Is there a gap in a chain of 4 species with biased exchange?

Each site of an infinite chain has the states |0⟩, |1⟩, |2⟩, |3⟩, and H = Σhᵢ, where hᵢ acts on 2 consecutive sites as P₁ + P₂ + P₃ + P₄ + P₅ + (1/2)P₆, with orthogonal projectors on
P₁: |01⟩ − 2|10⟩
P₂: |02⟩ − 2|20⟩
P₃: 2|03⟩ − 3|30⟩
P₄: |12⟩ − 2|21⟩
P₅: 2|23⟩ − 3|32⟩
P₆: the span of |11⟩, |22⟩, |33⟩
Bound Δ, the infimum of the positive spectrum over all finite defects and domain walls between zero-energy states.

All bounds are rounded outwards (lower ones down, upper ones up). The percentage width comes from the printed bounds, as does the factor after “at least”, which is rounded down.

The moves conserve the counts N(1), N(2) and N(3). Up to period 3, the repeating patterns on which no term acts are 0 and 13.

Upper bounds. H maps a finite defect in such patterns only to other shapes and positions of it, and any positive level among these is at least Δ (z is the Bloch phase per step, tried at ±1). A search of hundreds of defects for low levels gave these examples:
- …000 1 000… only hops, in steps of 1. On it 5H = 5 − 2z − 2z⁻¹. At z = 1 this is 1/5.
- …000 3 000… only hops, in steps of 1. On it 13H = 13 − 6z − 6z⁻¹. At z = 1 this is 1/13.
- …1313 2 1313… and …3131 2 3131… form a closed class, which travels in steps of 2. On it 65H = [[97,−30−26z⁻¹], [−30−26z,33]]. At z = 1 the lowest level is (65 − 8√65)/65 ≤ 0.00772213.

On 3 sites, h₁+h₂ splits the strings on which it acts into connected classes. Those with the lowest nonzero levels are:
001 010 100 (and 1 more with this spectrum): [[1,−2,0], [−2,5,−2], [0,−2,4]]/5, eigenvalues 0, 3/5, 7/5
003 030 300: [[4,−6,0], [−6,13,−6], [0,−6,9]]/13, eigenvalues 0, 7/13, 19/13
011 101 110 (and 3 more with this spectrum): [[7,−4,0], [−4,10,−4], [0,−4,13]]/10, characteristic polynomial (x − 1)(100x² − 200x + 59), eigenvalues (10 − √41)/10, 1, (10 + √41)/10
013 103 130: [[13,−26,0], [−26,72,−30], [0,−30,45]]/65, characteristic polynomial x(65x² − 130x + 49), eigenvalues 0, (65 − 4√65)/65, (65 + 4√65)/65
023 032 203 230 302 320: [[33,−30,−26,0,0,0], [−30,65,0,0,−30,0], [−26,0,72,−30,0,0], [0,0,−30,65,0,−30], [0,−30,0,0,58,−26], [0,0,0,−30,−26,97]]/65, eigenvalues 0, 7/13 (×2), 19/13 (×2), 2
033 303 330 (and 2 more with this spectrum): [[21,−12,0], [−12,26,−12], [0,−12,31]]/26, characteristic polynomial (x − 1)(676x² − 1352x + 363), eigenvalues (26 − √313)/26, 1, (26 + √313)/26
113 (and 3 more with this spectrum): 1/2
231 312 321: [[20,0,−30], [0,13,−26], [−30,−26,97]]/65, characteristic polynomial x(65x² − 130x + 29), eigenvalues 0, (65 − 6√65)/65, (65 + 6√65)/65

Lower bounds. Let εₘ be the least nonzero level of m consecutive terms with open ends. Terms more than 1 apart commute, so their products are ≥ 0, and ‖h‖ ≤ 1. Squaring the block and adding its translates, as Knabe did, then gives Δ ≥ (mεₘ − 1)/(m − 1), which no length below makes positive. More flexibly, a semidefinite program makes Σᵢⱼhᵢhⱼ/(m − |i − j|) − γΣhᵢ/m + Y⊗1 − 1⊗Y ≥ 0 on the block, where Y acts on the excited states of m − 1 terms, within each class of strings that they connect. Over all translates Y cancels and only distant products are missing, so H² ≥ γH and Δ ≥ γ.
m | largest matrix | εₘ ≥ | in the class of | unknowns in Y | γ | seconds
2 | 6 | 0.2557 | 231 | 8 | fails (≈ −0.040) | 0.03
3 | 12 | 0.1591 | 2231 | 100 | 0.00772211 | 0.2
4 | 30 | 0.1214 | 23131 | – | not run | 0.06
5 | 90 | 0.0849 | 223131 | – | not run | 0.2

What mattered at m = 3. Each version of that inequality is limited by a worst block state (uncertified), whose products at distance 0, 1, … add up to about the best γ, in units of its energy. With Y = 0 it has 14, 51, 35% of its energy on successive terms, whereas Y forces equal shares.
version | % of its energy in the leading parts of h | products by distance | γ
Y = 0 | P₅: 47, P₄: 37, P₂: 11, P₃: 4, the rest: 1 | 1.000, −1.211, 0.026 | none
no products beyond distance 1 | P₅: 32, P₆: 30, P₄: 26, P₃: 10, the rest: 2 | 0.848, −0.867 | none
full | P₄: 50, P₅: 50 | 1.0000, −0.9923, ≈0 | 0.00772211

So 0.00772211 ≤ Δ ≤ 0.00772213, a width of under 0.001% of the upper bound. The level ε₅ exceeds Δ by a factor of at least 10.